Three-index inequalities that P, Q and G leave violated

Example 1: SiF at 1.48 Å (doublet), in 6-31G

SiF, with its nuclei 1.48 Å apart along z. We keep 11 electrons in 16 localized ROHF/6-31G orbitals of the doublet, and freeze 12 core electrons. Filled in Hartree–Fock: 1 = s(Si), 2 = σ(Si–F), 3 = sp(F), 4 = px(F), 5 = py(F). Half filled: 6 = px(Si). Empty: 7 = py(Si), 8 = σ*(Si–F). Outer (empty, and beyond the valence shells): 9–12 = s, px, py, pz on Si; 13–16 = s, px, py, pz on F.

H is the Hamiltonian in these orbitals, defined by its integrals rounded to doubles, and E₀ is its lowest doublet energy, in this finite basis and not the continuum. Energies are in millihartree, measured from the Hartree–Fock energy, rounded to −388.26016 hartree. Hartree–Fock means the solution that our iterations reach, which need not be the lowest. Bounds are proved, rounding errors included, and other numbers are only computed. The bounds are rounded outwards, and the windows between them come from the printed numbers. A solve can stop short of its optimum, usually by under 0.1 millihartree, so two solves of the same program can differ slightly.

A lower bound L comes from a semidefinite program that writes H − L as a sum of squares, plus terms that vanish at this electron number and spin. The P, Q and G conditions supply the squares O†O in which O is a sum of terms a_p a_q (P), of terms a†_p a†_q (Q), or of terms a†_p a_q and a constant (G). The T2′ condition supplies (C + u)†(C + u) + (C + v)(C + v)†, whose three-body parts cancel. Here C is a sum of cubic terms a†_p a_q a_r, and u and v are sums of single annihilators. The T1 condition supplies C†C + CC† with C a sum of terms a_p a_q a_r. We take the state with S_z = S, and call cubic terms doublet or quartet as they change S_z by ½ or 3/2. The quartet part of T2′ has no u or v, so it is plain T2. The dual program minimizes the energy over one- and two-electron density matrices that give the vanishing terms a zero mean and no allowed square a negative one. No real state need have these relaxed density matrices. A square's mean is a quadratic form in its coefficients, so each condition says that this form's matrix has no negative eigenvalue. To write it, we normal-order the terms with respect to Hartree–Fock, and count distinct products of spin-orbital operators as orthonormal.

An upper bound comes from a trial state, for which we try two or more choices of orbitals and starting point, suggested by a rough solve with the whole T2′ doublet, and keep the most promising. Apart from the bound, we compute the state's second-order perturbation correction, from a random sample of its terms if there are too many to sum.

A selected-CI trial state of about 1 million determinants in natural orbitals gives E₀ ≤ −161.2, and second-order perturbation theory would lower its energy by less than 0.01. P, Q and G give E₀ ≥ −192.5, so the window between the bounds is 31.3 wide.

We show by hand that no state has the relaxed density matrices of P, Q and G. Any C that is cubic in creators and annihilators has {C†, C} = C†C + CC† ≥ 0, and this anticommutator is at most a two-electron operator. To find short C that violate it, we take the terms that weigh most in the lowest eigenvectors of the T1 and T2 matrices, up to 900 for each spin and symmetry, and run a beam search over sums of up to four of them. Here are a few, picked for both violation and variety, with their coefficients rounded to integers. Spin orbitals are written as an orbital's number and a spin, n is a†a, and means are in thousandths. Everything is real, so ⟨{B†, A}⟩ = ⟨{A†, B}⟩.

Inequality 1 is of type T1, on 5 = py(F), 7 = py(Si) and 15 = outer py(F).
Let C = a15↑ a7↑ a5↑.
{C†, C} = 1 − n5↑ − n7↑ − n15↑ + n5↑ n7↑ + n5↑ n15↑ + n7↑ n15↑
operator | trial state | relaxed
n5↑ | 985.9 | 983.3
n7↑ | 23.6 | 503.5
n15↑ | 6.4 | 8.9
n5↑ n7↑ | 16.2 | 488.6
n5↑ n15↑ | 0.6 | 1.1
n7↑ n15↑ | 0.1 | 1.1
At the relaxed density matrices:
⟨{C†, C}⟩ = 1000 − 983.3 − 503.5 − 8.9 + 488.6 + 1.1 + 1.1 = −4.9
That is negative, where the trial state gives 1.0. Imposing T1 on this triple of orbitals, with every choice of spins, raises the lower bound by 0.10.

Inequality 2 is of type T2, on 4 = px(F), 5 = py(F), 6 = px(Si), 14 = outer px(F) and 15 = outer py(F).
Let A = a†15↑ a14↑ a6↑ and B = a†5↑ a6↑ a4↑.
{A†, A} = n15↑ + n6↑ n14↑ − n6↑ n15↑ − n14↑ n15↑
{B†, B} = n5↑ − n4↑ n5↑ + n4↑ n6↑ − n5↑ n6↑
{A†, B} = −a†5↑ a†14↑ a15↑ a4↑
operator | trial state | relaxed
n15↑ | 6.4 | 8.9
n6↑ n14↑ | 6.8 | 0.9
n6↑ n15↑ | 6.3 | 5.9
n14↑ n15↑ | 0.6 | 1.4
a†5↑ a†14↑ a15↑ a4↑ | −5.2 | −6.6
n5↑ | 985.9 | 983.3
n4↑ n5↑ | 979.3 | 966.2
n4↑ n6↑ | 986.1 | 496.0
n5↑ n6↑ | 979.7 | 506.2
At the relaxed density matrices:
⟨{A†, A}⟩ = 8.9 + 0.9 − 5.9 − 1.4 = 2.5
⟨{B†, B}⟩ = 983.3 − 966.2 + 496.0 − 506.2 = 6.9
⟨{A†, B}⟩ = 6.6
Take C = 3A − 2B. Then ⟨{C†, C}⟩ = 9·2.5 + 4·6.9 − 12·6.6 = −29.1.
That is negative, where the trial state gives 46.3. Imposing T2′ on these triples of orbitals, with every choice of spins and any u and v, raises the lower bound by 0.03.

Inequality 3 is of type T2, on 5 = py(F), 6 = px(Si), 7 = py(Si) and 15 = outer py(F).
Let A = a†6↑ a7↓ a5↓ and B = a†6↑ a15↓ a5↓.
{A†, A} = n6↑ − n5↓ n6↑ − n6↑ n7↓ + n5↓ n7↓
{B†, B} = n6↑ − n5↓ n6↑ − n6↑ n15↓ + n5↓ n15↓
{A†, B} = −n6↑ a†7↓ a15↓ + n5↓ a†7↓ a15↓
operator | trial state | relaxed
n6↑ | 993.5 | 512.0
n5↓ n6↑ | 980.9 | 505.4
n6↑ n7↓ | 22.0 | 13.1
n5↓ n7↓ | 16.0 | 7.0
n6↑ a†7↓ a15↓ | 3.2 | 2.7
n5↓ a†7↓ a15↓ | −1.3 | −0.3
n6↑ n15↓ | 6.3 | 4.3
n5↓ n15↓ | 0.6 | 0.2
At the relaxed density matrices:
⟨{A†, A}⟩ = 512.0 − 505.4 − 13.1 + 7.0 = 0.5
⟨{B†, B}⟩ = 512.0 − 505.4 − 4.3 + 0.2 = 2.5
⟨{A†, B}⟩ = −2.7 − 0.3 = −3.0
Take C = A + B. Then ⟨{C†, C}⟩ = 0.5 + 2.5 − 2·3.0 = −3.0.
That is negative, where the trial state gives 4.5. Imposing T2′ on these triples of orbitals, with every choice of spins and any u and v, raises the lower bound by less than 0.01.

Inequality 4 is of type T1, on 4 = px(F), 5 = py(F), 6 = px(Si), 7 = py(Si) and 14 = outer px(F).
Let A = a14↑ a6↑ a4↑ and B = a14↑ a7↑ a5↑.
{A†, A} = 1 − n4↑ − n6↑ − n14↑ + n4↑ n6↑ + n4↑ n14↑ + n6↑ n14↑
{B†, B} = 1 − n5↑ − n7↑ − n14↑ + n5↑ n7↑ + n5↑ n14↑ + n7↑ n14↑
{A†, B} = a†4↑ a†6↑ a7↑ a5↑
operator | trial state | relaxed
n4↑ | 992.54 | 981.73
n6↑ | 993.45 | 511.97
n14↑ | 7.90 | 8.31
n4↑ n6↑ | 986.07 | 495.95
n4↑ n14↑ | 1.48 | 0.31
n6↑ n14↑ | 6.84 | 0.87
a†4↑ a†6↑ a7↑ a5↑ | 0.00 | 1.11
n5↑ | 985.94 | 983.29
n7↑ | 23.62 | 503.45
n5↑ n7↑ | 16.19 | 488.59
n5↑ n14↑ | 6.87 | 6.87
n7↑ n14↑ | 0.50 | 5.79
At the relaxed density matrices:
⟨{A†, A}⟩ = 1000 − 981.73 − 511.97 − 8.31 + 495.95 + 0.31 + 0.87 = −4.88
⟨{B†, B}⟩ = 1000 − 983.29 − 503.45 − 8.31 + 488.59 + 6.87 + 5.79 = 6.20
⟨{A†, B}⟩ = 1.11
Take C = 6A − B. Then ⟨{C†, C}⟩ = −36·4.88 + 6.20 − 12·1.11 = −182.80.
That is negative, where the trial state gives 24.10. Imposing T1 on these triples of orbitals, with every choice of spins, raises the lower bound by 0.11.

Inequality 5 is of type T1, on 5 = py(F), 7 = py(Si) and 15 = outer py(F).
Let A = a7↑ a5↑ a15↓ and B = a15↑ a7↑ a5↓.
{A†, A} = 1 − n5↑ − n7↑ − n15↓ + n5↑ n7↑ + n5↑ n15↓ + n7↑ n15↓
{B†, B} = 1 − n7↑ − n15↑ − n5↓ + n7↑ n15↑ + n5↓ n7↑ + n5↓ n15↑
{A†, B} = −a†5↑ a†15↓ a5↓ a15↑
operator | trial state | relaxed
n5↑ | 985.94 | 983.29
n7↑ | 23.62 | 503.45
n15↓ | 6.38 | 7.10
n5↑ n7↑ | 16.19 | 488.59
n5↑ n15↓ | 3.91 | 3.40
n7↑ n15↓ | 0.93 | 2.98
a†5↑ a†15↓ a5↓ a15↑ | 3.33 | 3.19
n15↑ | 6.39 | 8.94
n5↓ | 986.94 | 981.91
n7↑ n15↑ | 0.12 | 1.06
n5↓ n7↑ | 21.18 | 490.74
n5↓ n15↑ | 3.95 | 4.80
At the relaxed density matrices:
⟨{A†, A}⟩ = 1000 − 983.29 − 503.45 − 7.10 + 488.59 + 3.40 + 2.98 = 1.13
⟨{B†, B}⟩ = 1000 − 503.45 − 8.94 − 981.91 + 1.06 + 490.74 + 4.80 = 2.30
⟨{A†, B}⟩ = −3.19
Take C = A + B. Then ⟨{C†, C}⟩ = 1.13 + 2.30 − 2·3.19 = −2.95.
That is negative, where the trial state gives 6.73. Imposing T1 on these triples of orbitals, with every choice of spins, raises the lower bound by 0.10.

Inequality 6 is of type T1, on 4 = px(F), 6 = px(Si) and 14 = outer px(F).
Let A = a14↑ a6↑ a4↓, B = a6↑ a4↑ a14↓ and D = a14↑ a4↑ a6↓.
{A†, A} = 1 − n6↑ − n14↑ − n4↓ + n6↑ n14↑ + n4↓ n6↑ + n4↓ n14↑
{B†, B} = 1 − n4↑ − n6↑ − n14↓ + n4↑ n6↑ + n4↑ n14↓ + n6↑ n14↓
{D†, D} = 1 − n4↑ − n14↑ − n6↓ + n4↑ n14↑ + n4↑ n6↓ + n6↓ n14↑
{A†, B} = −a†14↑ a†4↓ a14↓ a4↑
{A†, D} = a†6↑ a†4↓ a6↓ a4↑
{B†, D} = a†6↑ a†14↓ a6↓ a14↑
operator | trial state | relaxed
n6↑ | 993.5 | 512.0
n14↑ | 7.9 | 8.3
n4↓ | 987.4 | 980.6
n6↑ n14↑ | 6.8 | 0.9
n4↓ n6↑ | 981.5 | 499.2
n4↓ n14↑ | 5.0 | 4.0
a†14↑ a†4↓ a14↓ a4↑ | 3.8 | 3.4
a†6↑ a†4↓ a6↓ a4↑ | 0.1 | 5.2
n4↑ | 992.5 | 981.7
n14↓ | 6.7 | 7.6
n4↑ n6↑ | 986.1 | 496.0
n4↑ n14↓ | 4.5 | 3.7
n6↑ n14↓ | 6.5 | 3.2
a†6↑ a†14↓ a6↓ a14↑ | 0.1 | 0.8
n6↓ | 8.2 | 20.7
n4↑ n14↑ | 1.5 | 0.3
n4↑ n6↓ | 7.5 | 16.4
n6↓ n14↑ | 0.7 | 3.0
At the relaxed density matrices:
⟨{A†, A}⟩ = 1000 − 512.0 − 8.3 − 980.6 + 0.9 + 499.2 + 4.0 = 3.2
⟨{B†, B}⟩ = 1000 − 981.7 − 512.0 − 7.6 + 496.0 + 3.7 + 3.2 = 1.6
⟨{D†, D}⟩ = 1000 − 981.7 − 8.3 − 20.7 + 0.3 + 16.4 + 3.0 = 9.0
⟨{A†, B}⟩ = −3.4
⟨{A†, D}⟩ = 5.2
⟨{B†, D}⟩ = 0.8
Take C = 2A + 2B − D. Then ⟨{C†, C}⟩ = 4·3.2 + 4·1.6 + 9.0 − 8·3.4 − 4·5.2 − 4·0.8 = −23.0.
That is negative, where the trial state gives 5.5. Imposing T1 on these triples of orbitals, with every choice of spins, raises the lower bound by 0.10.

Inequality 7 is of type T2, on 4 = px(F), 5 = py(F), 6 = px(Si), 7 = py(Si), 11 = outer py(Si), 14 = outer px(F) and 15 = outer py(F).
Let A = a†14↑ a15↑ a7↑, B = a†4↑ a7↑ a5↑, D = a†14↑ a11↑ a5↑ and F = a†6↑ a7↑ a5↑.
{A†, A} = n14↑ − n7↑ n14↑ + n7↑ n15↑ − n14↑ n15↑
{B†, B} = n4↑ − n4↑ n5↑ − n4↑ n7↑ + n5↑ n7↑
{D†, D} = n14↑ + n5↑ n11↑ − n5↑ n14↑ − n11↑ n14↑
{F†, F} = n6↑ − n5↑ n6↑ + n5↑ n7↑ − n6↑ n7↑
{A†, B} = −a†4↑ a†15↑ a14↑ a5↑
{A†, D} = a†7↑ a†15↑ a11↑ a5↑
{A†, F} = −a†6↑ a†15↑ a14↑ a5↑
{B†, D} = a†7↑ a†14↑ a11↑ a4↑
{B†, F} = a†6↑ a4↑ − n5↑ a†6↑ a4↑ − n7↑ a†6↑ a4↑
{D†, F} = a†6↑ a†11↑ a14↑ a7↑
operator | trial state | relaxed
n14↑ | 7.90 | 8.31
n7↑ n14↑ | 0.50 | 5.79
n7↑ n15↑ | 0.12 | 1.06
n14↑ n15↑ | 0.55 | 1.37
a†4↑ a†15↑ a14↑ a5↑ | −5.25 | −6.60
a†7↑ a†15↑ a11↑ a5↑ | −0.01 | 0.83
a†6↑ a†15↑ a14↑ a5↑ | 1.87 | −0.04
n4↑ | 992.54 | 981.73
n4↑ n5↑ | 979.27 | 966.15
n4↑ n7↑ | 23.16 | 495.96
n5↑ n7↑ | 16.19 | 488.59
a†7↑ a†14↑ a11↑ a4↑ | 0.00 | −0.60
a†6↑ a4↑ | 1.47 | 46.52
n5↑ a†6↑ a4↑ | 1.19 | 47.04
n7↑ a†6↑ a4↑ | 0.11 | 42.97
n5↑ n11↑ | 0.77 | 4.77
n5↑ n14↑ | 6.87 | 6.87
n11↑ n14↑ | 0.01 | 1.58
a†6↑ a†11↑ a14↑ a7↑ | −0.02 | 0.21
n6↑ | 993.45 | 511.97
n5↑ n6↑ | 979.71 | 506.16
n6↑ n7↑ | 23.25 | 25.86
At the relaxed density matrices:
⟨{A†, A}⟩ = 8.31 − 5.79 + 1.06 − 1.37 = 2.21
⟨{B†, B}⟩ = 981.73 − 966.15 − 495.96 + 488.59 = 8.21
⟨{D†, D}⟩ = 8.31 + 4.77 − 6.87 − 1.58 = 4.63
⟨{F†, F}⟩ = 511.97 − 506.16 + 488.59 − 25.86 = 468.54
⟨{A†, B}⟩ = 6.60
⟨{A†, D}⟩ = 0.83
⟨{A†, F}⟩ = 0.04
⟨{B†, D}⟩ = −0.60
⟨{B†, F}⟩ = 46.52 − 47.04 − 42.97 = −43.49
⟨{D†, F}⟩ = 0.21
Take C = 8A − 7B − D − F. Then ⟨{C†, C}⟩ = 64·2.21 + 49·8.21 + 4.63 + 468.54 − 112·6.60 − 16·0.83 − 16·0.04 − 14·0.60 − 14·43.49 + 2·0.21 = −353.06.
That is negative, where the trial state gives 207.67. Imposing T2′ on these triples of orbitals, with every choice of spins and any u and v, raises the lower bound by 0.09.

Now we try longer operators. For each condition below we find the lowest eigenvector of its whole matrix at the relaxed density matrices of P, Q and G. We rank its cubic terms by their squared coefficient times their diagonal element's height above that eigenvalue. We take the highest, with every choice of spins on the same orbitals, and impose the condition on those alone, with any u and v for T2′. The eigenvalues are those of that smaller matrix, in thousandths. A negative eigenvalue is a violation, and any above −0.05 is shown as 0.

T1 quartet:
cubic terms | lowest eigenvalue | fifth | E₀ ≥ | gain
20 | −6.2 | 0 | −192.2 | 0.3
60 | −6.3 | −1.5 | −192.1 | 0.4
1120 (all) | −6.3 | −3.8 | −190.1 | 2.4

T2′ doublet:
cubic terms | lowest eigenvalue | fifth | E₀ ≥ | gain
38 | −8.3 | 0 | −192.2 | 0.3
104 | −16.8 | 0 | −191.1 | 1.4
374 | −24.1 | −5.3 | −188.3 | 4.2
1130 | −27.2 | −7.3 | −185.2 | 7.3
12032 (all) | −28.1 | −17.5 | −162.5 | 30.0

Example 2: ScF⁻ (doublet), in 6-31G

The definitions and methods carry over from above, with every symbol now referring to this example.

ScF⁻. Its nuclei are fixed at these points, in Å:
Sc 0 0 −0.564
F 0 0 1.316
We keep 11 electrons in 26 localized ROHF/6-31G orbitals of the doublet, and freeze 20 core electrons. Filled in Hartree–Fock: 1 = s(Sc), 2 = σ*(Sc–F), 3 = sp(F), 4 = px(F), 5 = py(F). Half filled: 6 = dxy(Sc). Empty: 7 = dx²−y²(Sc), 8 = dyz(Sc), 9 = dxz(Sc), 10 = dz²(Sc). Outer (empty, and beyond the valence shells): 11–22 = s, px, py, pz, px′, py′, pz′, dxy, dyz, dz², dxz, dx²−y² on Sc; 23–26 = s, px, py, pz on F.

Energies are in millihartree, measured from the Hartree–Fock energy, rounded to −859.18767 hartree.

A selected-CI trial state of about 1 million determinants in natural orbitals gives E₀ ≤ −161.8, and second-order perturbation theory would lower its energy by 0.42. P, Q and G give E₀ ≥ −197.3, so the window between the bounds is 35.5 wide.

Inequality 1 is of type T1, on 5 = py(F), 8 = dyz(Sc), 13 = outer py(Sc) and 25 = outer py(F).
Let A = a25↑ a8↑ a5↑ and B = a25↑ a13↑ a5↑.
{A†, A} = 1 − n5↑ − n8↑ − n25↑ + n5↑ n8↑ + n5↑ n25↑ + n8↑ n25↑
{B†, B} = 1 − n5↑ − n13↑ − n25↑ + n5↑ n13↑ + n5↑ n25↑ + n13↑ n25↑
{A†, B} = −a†8↑ a13↑ + n5↑ a†8↑ a13↑ + n25↑ a†8↑ a13↑
operator | trial state | relaxed
n5↑ | 986.4 | 979.2
n8↑ | 7.8 | 43.7
n25↑ | 6.9 | 8.4
n5↑ n8↑ | 3.7 | 30.8
n5↑ n25↑ | 0.6 | 0.7
n8↑ n25↑ | 0.0 | 1.8
a†8↑ a13↑ | −7.1 | −29.4
n5↑ a†8↑ a13↑ | −9.5 | −34.3
n25↑ a†8↑ a13↑ | −0.1 | −0.1
n13↑ | 35.8 | 79.5
n5↑ n13↑ | 33.5 | 71.0
n13↑ n25↑ | 0.2 | 1.1
At the relaxed density matrices:
⟨{A†, A}⟩ = 1000 − 979.2 − 43.7 − 8.4 + 30.8 + 0.7 + 1.8 = 2.0
⟨{B†, B}⟩ = 1000 − 979.2 − 79.5 − 8.4 + 71.0 + 0.7 + 1.1 = 5.7
⟨{A†, B}⟩ = 29.4 − 34.3 − 0.1 = −5.0
Take C = 3A + 2B. Then ⟨{C†, C}⟩ = 9·2.0 + 4·5.7 − 12·5.0 = −19.2.
That is negative, where the trial state gives 19.6. Imposing T1 on these triples of orbitals, with every choice of spins, raises the lower bound by 0.01.

Inequality 2 is of type T2, on 1 = s(Sc), 5 = py(F), 8 = dyz(Sc) and 13 = outer py(Sc).
Let A = a†1↑ a8↓ a5↓ and B = a†1↑ a13↓ a5↓.
{A†, A} = n1↑ − n1↑ n5↓ − n1↑ n8↓ + n5↓ n8↓
{B†, B} = n1↑ − n1↑ n5↓ − n1↑ n13↓ + n5↓ n13↓
{A†, B} = −n1↑ a†8↓ a13↓ + n5↓ a†8↓ a13↓
operator | trial state | relaxed
n1↑ | 914.49 | 896.34
n1↑ n5↓ | 902.97 | 887.92
n1↑ n8↓ | 4.93 | 11.95
n5↓ n8↓ | 3.52 | 7.98
n1↑ a†8↓ a13↓ | −1.00 | 0.04
n5↓ a†8↓ a13↓ | −9.13 | −12.96
n1↑ n13↓ | 8.35 | 12.99
n5↓ n13↓ | 31.98 | 37.72
At the relaxed density matrices:
⟨{A†, A}⟩ = 896.34 − 887.92 − 11.95 + 7.98 = 4.45
⟨{B†, B}⟩ = 896.34 − 887.92 − 12.99 + 37.72 = 33.15
⟨{A†, B}⟩ = −0.04 − 12.96 = −13.00
Take C = 3A + B. Then ⟨{C†, C}⟩ = 9·4.45 + 33.15 − 6·13.00 = −4.80.
That is negative, where the trial state gives 77.36. Imposing T2′ on these triples of orbitals, with every choice of spins and any u and v, raises the lower bound by less than 0.01.

Inequality 3 is of type T2, on 1 = s(Sc), 4 = px(F), 9 = dxz(Sc), 12 = outer px(Sc) and 24 = outer px(F).
Let A = a†1↑ a9↓ a4↓, B = a†1↑ a24↓ a4↓ and D = a†1↑ a12↓ a4↓.
{A†, A} = n1↑ − n1↑ n4↓ − n1↑ n9↓ + n4↓ n9↓
{B†, B} = n1↑ − n1↑ n4↓ − n1↑ n24↓ + n4↓ n24↓
{D†, D} = n1↑ − n1↑ n4↓ − n1↑ n12↓ + n4↓ n12↓
{A†, B} = −n1↑ a†9↓ a24↓ + n4↓ a†9↓ a24↓
{A†, D} = −n1↑ a†9↓ a12↓ + n4↓ a†9↓ a12↓
{B†, D} = −n1↑ a†24↓ a12↓ + n4↓ a†24↓ a12↓
operator | trial state | relaxed
n1↑ | 914.5 | 896.3
n1↑ n4↓ | 903.0 | 887.9
n1↑ n9↓ | 4.9 | 11.9
n4↓ n9↓ | 3.5 | 8.0
n1↑ a†9↓ a24↓ | 3.1 | 2.5
n4↓ a†9↓ a24↓ | −0.5 | −1.1
n1↑ a†9↓ a12↓ | −1.0 | 0.0
n4↓ a†9↓ a12↓ | −9.1 | −13.0
n1↑ n24↓ | 6.3 | 4.5
n4↓ n24↓ | 0.5 | 0.4
n1↑ a†24↓ a12↓ | 2.9 | 2.8
n4↓ a†24↓ a12↓ | 2.3 | 3.0
n1↑ n12↓ | 8.4 | 13.0
n4↓ n12↓ | 32.0 | 37.7
At the relaxed density matrices:
⟨{A†, A}⟩ = 896.3 − 887.9 − 11.9 + 8.0 = 4.5
⟨{B†, B}⟩ = 896.3 − 887.9 − 4.5 + 0.4 = 4.3
⟨{D†, D}⟩ = 896.3 − 887.9 − 13.0 + 37.7 = 33.1
⟨{A†, B}⟩ = −2.5 − 1.1 = −3.6
⟨{A†, D}⟩ = 0.0 − 13.0 = −13.0
⟨{B†, D}⟩ = −2.8 + 3.0 = 0.2
Take C = 3A + 2B + D. Then ⟨{C†, C}⟩ = 9·4.5 + 4·4.3 + 33.1 − 12·3.6 − 6·13.0 + 4·0.2 = −29.6.
That is negative, where the trial state gives 54.6. Imposing T2′ on these triples of orbitals, with every choice of spins and any u and v, raises the lower bound by less than 0.01.

Inequality 4 is of type T1, on 1 = s(Sc), 4 = px(F), 7 = dx²−y²(Sc), 9 = dxz(Sc), 12 = outer px(Sc), 21 = outer dxz(Sc) and 24 = outer px(F).
Let A = a24↑ a9↑ a4↑, B = a24↑ a12↑ a4↑, D = a21↑ a9↑ a4↑ and F = a7↑ a4↑ a1↑.
{A†, A} = 1 − n4↑ − n9↑ − n24↑ + n4↑ n9↑ + n4↑ n24↑ + n9↑ n24↑
{B†, B} = 1 − n4↑ − n12↑ − n24↑ + n4↑ n12↑ + n4↑ n24↑ + n12↑ n24↑
{D†, D} = 1 − n4↑ − n9↑ − n21↑ + n4↑ n9↑ + n4↑ n21↑ + n9↑ n21↑
{F†, F} = 1 − n1↑ − n4↑ − n7↑ + n1↑ n4↑ + n1↑ n7↑ + n4↑ n7↑
{A†, B} = −a†9↑ a12↑ + n4↑ a†9↑ a12↑ + n24↑ a†9↑ a12↑
{A†, D} = −a†24↑ a21↑ + n4↑ a†24↑ a21↑ + n9↑ a†24↑ a21↑
{A†, F} = −a†9↑ a†24↑ a7↑ a1↑
{B†, D} = a†12↑ a†24↑ a21↑ a9↑
{B†, F} = −a†12↑ a†24↑ a7↑ a1↑
{D†, F} = −a†9↑ a†21↑ a7↑ a1↑
operator | trial state | relaxed
n4↑ | 986.41 | 979.21
n9↑ | 7.83 | 43.75
n24↑ | 6.93 | 8.35
n4↑ n9↑ | 3.73 | 30.75
n4↑ n24↑ | 0.55 | 0.74
n9↑ n24↑ | 0.03 | 1.84
a†9↑ a12↑ | −7.05 | −29.36
n4↑ a†9↑ a12↑ | −9.52 | −34.33
n24↑ a†9↑ a12↑ | −0.07 | −0.12
a†24↑ a21↑ | 1.09 | 1.12
n4↑ a†24↑ a21↑ | −0.14 | −0.31
n9↑ a†24↑ a21↑ | 0.00 | 0.33
a†9↑ a†24↑ a7↑ a1↑ | 0.00 | 9.15
n12↑ | 35.80 | 79.52
n4↑ n12↑ | 33.46 | 70.97
n12↑ n24↑ | 0.22 | 1.07
a†12↑ a†24↑ a21↑ a9↑ | 0.00 | −0.02
a†12↑ a†24↑ a7↑ a1↑ | 0.00 | 1.63
n21↑ | 0.77 | 1.11
n4↑ n21↑ | 0.46 | 0.35
n9↑ n21↑ | 0.00 | 0.13
a†9↑ a†21↑ a7↑ a1↑ | 0.00 | 4.23
n1↑ | 914.49 | 896.34
n7↑ | 0.30 | 396.51
n1↑ n4↑ | 902.37 | 884.67
n1↑ n7↑ | 0.05 | 378.13
n4↑ n7↑ | 0.28 | 393.78
At the relaxed density matrices:
⟨{A†, A}⟩ = 1000 − 979.21 − 43.75 − 8.35 + 30.75 + 0.74 + 1.84 = 2.02
⟨{B†, B}⟩ = 1000 − 979.21 − 79.52 − 8.35 + 70.97 + 0.74 + 1.07 = 5.70
⟨{D†, D}⟩ = 1000 − 979.21 − 43.75 − 1.11 + 30.75 + 0.35 + 0.13 = 7.16
⟨{F†, F}⟩ = 1000 − 896.34 − 979.21 − 396.51 + 884.67 + 378.13 + 393.78 = 384.52
⟨{A†, B}⟩ = 29.36 − 34.33 − 0.12 = −5.09
⟨{A†, D}⟩ = −1.12 − 0.31 + 0.33 = −1.10
⟨{A†, F}⟩ = −9.15
⟨{B†, D}⟩ = −0.02
⟨{B†, F}⟩ = −1.63
⟨{D†, F}⟩ = −4.23
Take C = 20A + 14B + 3D + F. Then ⟨{C†, C}⟩ = 400·2.02 + 196·5.70 + 9·7.16 + 384.52 − 560·5.09 − 120·1.10 − 40·9.15 − 84·0.02 − 28·1.63 − 6·4.23 = −1046.94.
That is negative, where the trial state gives 767.76. Imposing T1 on these triples of orbitals, with every choice of spins, raises the lower bound by 0.02.

Now we try longer operators.

T1 quartet:
cubic terms | lowest eigenvalue | fifth | E₀ ≥ | gain
20 | −1.5 | 0 | −197.3 | 0.0
60 | −2.4 | 0 | −197.2 | 0.1
200 | −3.5 | −0.5 | −197.2 | 0.1
600 | −3.8 | −1.9 | −197.0 | 0.3
2000 | −3.8 | −2.3 | −196.6 | 0.7
5200 (all) | −3.8 | −2.6 | −196.5 | 0.8

T2′ doublet:
cubic terms | lowest eigenvalue | fifth | E₀ ≥ | gain
32 | 0 | 0 | −197.3 | 0.0
114 | −23.0 | 0 | −197.0 | 0.3
390 | −36.9 | 0 | −196.6 | 0.7
1130 | −45.2 | −2.7 | −195.9 | 1.4
3452 | −49.5 | −9.2 | −192.9 | 4.4
8660 | −50.5 | −15.7 | −175.7 | 21.6
52052 (all) | −50.6 | −22.2 | −164.6 | 32.7